An exotic atom with one τ⁻, three K⁻ and two π⁻ around a charge 7

One τ⁻, three K⁻ and two π⁻, with masses rounded to 13, 7/2 and 1, move in the continuum around a fixed point charge, with Coulomb forces alone: H = Σ (pᵢ²/(2mᵢ) − 7/rᵢ) + Σ 1/rᵢⱼ. The K⁻ are bosons. The π⁻ are bosons. Bound the lowest energy E.

Final and intermediate bounds are rounded outwards (lower ones down, upper ones up). Gaps come from the printed bounds.

1. No repulsion. The 1s orbitals have exponents 91, 49/2 and 7 and energies −637/2, −343/4 and −49/2, so E ≥ −637/2 − 3·(343/4) − 2·(49/2) = −2499/4 ≥ −624.8.

2. Pair projections. By Cauchy–Schwarz, 1/rᵢⱼ is at least 1/⟨rᵢⱼ⟩ times the projector on both being in 1s. For 1s exponents a and b, ⟨r⟩ = 3/(2a) + 3/(2b) − (3a² + 7ab + 3b²)/(2(a + b)³). With lengths in units of 1/7:
τ⁻K⁻: ⟨r⟩ = 3/26 + 3/7 − (3·13² + 7·13·(7/2) + 3·(7/2)²)/(2·(33/2)³) ≤ 0.4480, and 7/0.4480 ≥ 15.62
τ⁻π⁻: ⟨r⟩ = 3/26 + 3/2 − (3·13² + 7·13 + 3·1²)/(2·14³) ≤ 1.506, and 7/1.506 ≥ 4.64
K⁻K⁻: ⟨r⟩ = 35/(16·(7/2)) = 0.625, and 7/0.625 = 11.2
K⁻π⁻: ⟨r⟩ = 3/7 + 3/2 − (3·(7/2)² + 7·(7/2) + 3·1²)/(2·(9/2)³) ≤ 1.577, and 7/1.577 ≥ 4.43
π⁻π⁻: ⟨r⟩ = 35/16 ≤ 2.188, and 7/2.188 ≥ 3.19
Leaving 1s costs at least 238.8 for τ⁻, 64.3 for K⁻ and 18.3 for π⁻. The projectors commute, so it's enough to list the extra energy by how many of each species stay in 1s:
(1, 3, 2): 3·15.62 + 2·4.64 + 3·11.2 + 6·4.43 + 3.19 = 119.51
(1, 3, 1): 18.3 + 3·15.62 + 4.64 + 3·11.2 + 3·4.43 = 116.69
(1, 3, 0): 2·18.3 + 3·15.62 + 3·11.2 = 117.06
(1, 2, 2): 64.3 + 2·15.62 + 2·4.64 + 11.2 + 4·4.43 + 3.19 = 136.93
(1, 2, 1): 64.3 + 18.3 + 2·15.62 + 4.64 + 11.2 + 2·4.43 = 138.54
(1, 2, 0): 64.3 + 2·18.3 + 2·15.62 + 11.2 = 143.34
(0, 3, 2): 238.8 + 3·11.2 + 6·4.43 + 3.19 = 302.17
In all other cases the excitations alone cost more than the first row. The least is at (1, 3, 1), so E ≥ −2499/4 + 116.69 ≥ −508.1.

3. A trial state. The orbital e^(−ar) has ⟨p²⟩ = a² and ⟨1/r⟩ = a, and repels e^(−br) by ab(a² + 3ab + b²)/(a + b)³. Use e^(−90r) for τ⁻, e^(−20r) for K⁻ and e^(−3r) for π⁻.
τ⁻: 90²/26 − 7·90 ≤ −318.4
K⁻: 20²/7 − 7·20 ≤ −82.8
π⁻: 3²/2 − 7·3 = −16.5
τ⁻K⁻: ⟨1/r⟩ = 90·20·(90² + 3·90·20 + 20²)/110³ ≤ 18.80
τ⁻π⁻: ⟨1/r⟩ = 90·3·(90² + 3·90·3 + 3²)/93³ ≤ 3.00
K⁻K⁻: ⟨1/r⟩ = 5·20/8 = 12.5
K⁻π⁻: ⟨1/r⟩ = 20·3·(20² + 3·20·3 + 3²)/23³ ≤ 2.91
π⁻π⁻: ⟨1/r⟩ = 5·3/8 ≤ 1.88
E ≤ −318.4 − 3·82.8 − 2·16.5 + 3·18.80 + 2·3.00 + 3·12.5 + 6·2.91 + 1.88 ≤ −480.5.

Result: −508.1 ≤ E ≤ −480.5. The gap is 19.1% of the trial energy's rise above step 1, 144.3. The trial orbitals correspond to charges of about 6.92 for τ⁻, 5.71 for K⁻ and 3.00 for π⁻. Step 2 is limited by the escape of one π⁻ from 1s, which saves 2.82 against (1, 3, 2).

Second case. One τ⁻, three K⁻ and two π⁻, with masses rounded to 13, 7/2 and 1, move in the continuum around a fixed point charge, with Coulomb forces alone: H = Σ (pᵢ²/(2mᵢ) − 20/rᵢ) + Σ 1/rᵢⱼ.

1. No repulsion. The 1s orbitals have exponents 260, 70 and 20 and energies −2600, −700 and −200, so E ≥ −2600 − 3·700 − 2·200 = −5100.

2. Pair projections. With lengths in units of 1/20:
τ⁻K⁻: ⟨r⟩ = 3/26 + 3/7 − (3·13² + 7·13·(7/2) + 3·(7/2)²)/(2·(33/2)³) ≤ 0.4480, and 20/0.4480 ≥ 44.64
τ⁻π⁻: ⟨r⟩ = 3/26 + 3/2 − (3·13² + 7·13 + 3·1²)/(2·14³) ≤ 1.506, and 20/1.506 ≥ 13.28
K⁻K⁻: ⟨r⟩ = 35/(16·(7/2)) = 0.625, and 20/0.625 = 32
K⁻π⁻: ⟨r⟩ = 3/7 + 3/2 − (3·(7/2)² + 7·(7/2) + 3·1²)/(2·(9/2)³) ≤ 1.577, and 20/1.577 ≥ 12.68
π⁻π⁻: ⟨r⟩ = 35/16 ≤ 2.188, and 20/2.188 ≥ 9.14
Leaving 1s costs at least 1950 for τ⁻, 525 for K⁻ and 150 for π⁻.
(1, 3, 2): 3·44.64 + 2·13.28 + 3·32 + 6·12.68 + 9.14 = 341.7
(1, 3, 1): 150 + 3·44.64 + 13.28 + 3·32 + 3·12.68 = 431.24
(1, 3, 0): 2·150 + 3·44.64 + 3·32 = 529.92
(1, 2, 2): 525 + 2·44.64 + 2·13.28 + 32 + 4·12.68 + 9.14 = 732.7
(0, 3, 2): 1950 + 3·32 + 6·12.68 + 9.14 = 2131.22
In all other cases the excitations alone cost more than the first row. The least is at (1, 3, 2), so E ≥ −5100 + 341.7 = −4758.3.

3. A trial state. Use e^(−260r) for τ⁻, e^(−65r) for K⁻ and e^(−16r) for π⁻.
τ⁻: 260²/26 − 20·260 = −2600
K⁻: 65²/7 − 20·65 ≤ −696.4
π⁻: 16²/2 − 20·16 = −192
τ⁻K⁻: ⟨1/r⟩ = 260·65·(260² + 3·260·65 + 65²)/325³ = 60.32
τ⁻π⁻: ⟨1/r⟩ = 260·16·(260² + 3·260·16 + 16²)/276³ ≤ 15.90
K⁻K⁻: ⟨1/r⟩ = 5·65/8 ≤ 40.63
K⁻π⁻: ⟨1/r⟩ = 65·16·(65² + 3·65·16 + 16²)/81³ ≤ 14.88
π⁻π⁻: ⟨1/r⟩ = 5·16/8 = 10
E ≤ −2600 − 3·696.4 − 2·192 + 3·60.32 + 2·15.90 + 3·40.63 + 6·14.88 + 10 ≤ −4639.2.

Result: −4758.3 ≤ E ≤ −4639.2. The gap is 25.8% of the trial energy's rise above step 1, 460.8. The trial orbitals correspond to charges of about 20.0 for τ⁻, 18.6 for K⁻ and 16.0 for π⁻.

Third case. One τ⁻, three K⁻ and two π⁻, with masses rounded to 13, 7/2 and 1, move in the continuum around a fixed point charge, with Coulomb forces alone: H = Σ (pᵢ²/(2mᵢ) − 30/rᵢ) + Σ 1/rᵢⱼ.

1. No repulsion. The 1s orbitals have exponents 390, 105 and 30 and energies −5850, −1575 and −450, so E ≥ −5850 − 3·1575 − 2·450 = −11475.

2. Pair projections. With lengths in units of 1/30:
τ⁻K⁻: ⟨r⟩ = 3/26 + 3/7 − (3·13² + 7·13·(7/2) + 3·(7/2)²)/(2·(33/2)³) ≤ 0.4480, and 30/0.4480 ≥ 66.96
τ⁻π⁻: ⟨r⟩ = 3/26 + 3/2 − (3·13² + 7·13 + 3·1²)/(2·14³) ≤ 1.506, and 30/1.506 ≥ 19.92
K⁻K⁻: ⟨r⟩ = 35/(16·(7/2)) = 0.625, and 30/0.625 = 48
K⁻π⁻: ⟨r⟩ = 3/7 + 3/2 − (3·(7/2)² + 7·(7/2) + 3·1²)/(2·(9/2)³) ≤ 1.577, and 30/1.577 ≥ 19.02
π⁻π⁻: ⟨r⟩ = 35/16 ≤ 2.188, and 30/2.188 ≥ 13.71
Leaving 1s costs at least 4387.5 for τ⁻, 1181.2 for K⁻ and 337.5 for π⁻.
(1, 3, 2): 3·66.96 + 2·19.92 + 3·48 + 6·19.02 + 13.71 = 512.55
(1, 3, 1): 337.5 + 3·66.96 + 19.92 + 3·48 + 3·19.02 = 759.36
(1, 2, 2): 1181.2 + 2·66.96 + 2·19.92 + 48 + 4·19.02 + 13.71 = 1492.75
(0, 3, 2): 4387.5 + 3·48 + 6·19.02 + 13.71 = 4659.33
In all other cases the excitations alone cost more than the first row. The least is at (1, 3, 2), so E ≥ −11475 + 512.55 ≥ −10962.5.

3. A trial state. Use e^(−390r) for τ⁻, e^(−100r) for K⁻ and e^(−26r) for π⁻.
τ⁻: 390²/26 − 30·390 = −5850
K⁻: 100²/7 − 30·100 ≤ −1571.4
π⁻: 26²/2 − 30·26 = −442
τ⁻K⁻: ⟨1/r⟩ = 390·100·(390² + 3·390·100 + 100²)/490³ ≤ 92.53
τ⁻π⁻: ⟨1/r⟩ = 390·26·(390² + 3·390·26 + 26²)/416³ ≤ 25.81
K⁻K⁻: ⟨1/r⟩ = 5·100/8 = 62.5
K⁻π⁻: ⟨1/r⟩ = 100·26·(100² + 3·100·26 + 26²)/126³ ≤ 24.02
π⁻π⁻: ⟨1/r⟩ = 5·26/8 = 16.25
E ≤ −5850 − 3·1571.4 − 2·442 + 3·92.53 + 2·25.81 + 3·62.5 + 6·24.02 + 16.25 ≤ −10771.1.

Result: −10962.5 ≤ E ≤ −10771.1. The gap is 27.2% of the trial energy's rise above step 1, 703.9. The trial orbitals correspond to charges of about 30.0 for τ⁻, 28.6 for K⁻ and 26.0 for π⁻.